Ground state of 28 particles with the inverse-cube repulsion 1/r³ on a spherical cap

28 identical classical particles lie on the part z ≥ 1/2 of the sphere ρ² + z² = 1 (ρ is the distance from the z axis). Each of the 378 pairs adds v = 1/r³, with r the straight-line distance. Enclose the lowest energy E₀ over all configurations.

Bounds, including the cost of any other n, are rounded outwards (lower ones down, upper ones up). Gaps come from the printed bounds, and shares of the gap are rounded so that they add up.

The tangent in r² at r = 1.25 gives v ≥ 1.28 − 0.49152r² (rounded outwards). All points lie in a ball of squared radius 0.75, so Σ_pairs r² ≤ 588, and E₀ ≥ 194. A regular 28-gon at ρ = 0.86 has the distances 0.193, 0.383, 0.568, 0.746, 0.915, 1.072, 1.216, 1.345, 1.456, 1.55, 1.623, 1.677, 1.709, 1.72. Unrounded, they give v = 140.0, 17.84, 5.455, 2.406, 1.305, 0.8108, 0.5559, 0.4112, 0.3237, 0.2687, 0.2337, 0.2121, 0.2003, 0.1965, so E₀ ≤ 4764.

The best of 600 numerical descents (point group Cs), with its particles grouped by place on the meridian, and with distances and energies from the unrounded positions:
particles | ρ | z | azimuths φ (°) | nearest r | Σv within
4 | 0.281 | 0.96 | 6 96 186 276 | 0.395 | 75.24
9 | 0.6 to 0.63 | 0.78 to 0.8 | 36 75 116 155 197 236 276 316 355 | 0.38 to 0.41 | 153.07
15 | 0.866 | 0.5 | 0 24 48 72 96 120 143 168 191 216 240 263 288 312 336 | 0.36 | 396.30
Pairs between rows add 207.06 (1 with 2), 71.32 (1 with 3), 413.53 (2 with 3). The total, verified and rounded up, gives E₀ ≤ 1316.6.

Let K(x, x′) = Σ_m K_m(s, s′) cos m(φ − φ′), s being the place on the meridian. If each K_m is a positive semidefinite form in a few functions of s, then Σ_ij K, with i = j included, is a sum of squares. Subtracting it and sharing the one-body terms among the pairs gives E₀ ≥ 378 min [v − 2K(x, x′) + W(x) + W(x′)] with W = −K(x, x)/27. With functions adapted to the trial configuration above, a semidefinite program picks K at sampled positions, and the minimum is then bounded rigorously on small cells that cover all positions. Its dual, the relaxed optimum, is a pair distribution that no configuration need have. The table gives its (uncertified) particle count and mean z in zones cut midway between the rows above. Gaps are relative to 28a|v′(a)| = 1800, with a = 0.360 the median nearest distance.
functions for m = 0, 1, … | relaxed optimum | lower bound | gap | seconds
4 2 2 1 1 | 3.39 at 0.93, 2.4 at 0.86, 22.21 at 0.5 | 698 | 34% | 4.9
5 3 3 2 2 1 1 1 | 1.8 at 0.97, 7.73 at 0.84, 18.47 at 0.5 | 1029 | 16% | 5.2
7 5 5 4 3 3 2 2 2 1 1 | 3.31 at 0.96, 8.67 at 0.8, 16.02 at 0.5 | 1268.8 | 2.7% | 7.6
9 7 7 6 6 5 5 4 4 3 3 2 2 1 1 1 1 | 3.97 at 0.96, 9.13 at 0.79, 14.9 at 0.5 | 1312.1 | 0.25% | 14
11 10 9 9 8 8 7 7 6 6 5 5 4 4 3 3 2 2 2 1 1 1 | 3.99 at 0.96, 9.04 at 0.79, 14.97 at 0.5 | 1313.8 | 0.16% | 20

A harmonic costs nothing on a thin ring where its own sum vanishes. On the trial's largest row, the unrounded angles give Σ_ij cos m(φ − φ′) = 0.0008, 0.0001, 1×10⁻⁶, 0.002, 0.004, 0.01, 3×10⁻⁵, 9×10⁻⁶, 0.03, 0.01, 0.01, 8×10⁻⁷, 0.01, 0.14 for m = 1 to 14. Of the best kernel's gap of 2.8 (with shares from unrounded values), 21% is the trial's Σ_ij K, led by m = 9 (8%) and m = 15 (4%). Passing from sampled positions to whole cells loses 66%, and the rest is pairs above the minimum.

The number n of particles with z > cos(13π/48) ≈ 0.659 is 13 in the trial and 13.03 in the best kernel's relaxed optimum. Once n is fixed, pairs with two, one or no particles there can have separate minima. For n = 13 a new kernel gives 78 × 3.3965 + 195 × 3.4967 + 105 × 3.4974 ≥ 1314.0. One more kernel is made for n = 0 to 12 together and one for n = 14 to 28 together (80 s in all), and each n takes the best bound from any kernel, the earlier ones included:
n | E, at least
0 to 10 | 1370.4
11 | 1348.4
12 | 1325.7
13 | 1314.0
14 | 1325.6
15 | 1347.5
16 to 28 | 1368.3
Every ground state thus has n = 13, and any other n costs at least 9 more. In all, 1314.0 ≤ E₀ ≤ 1316.6, a gap of 0.14% against the tangent's 62%.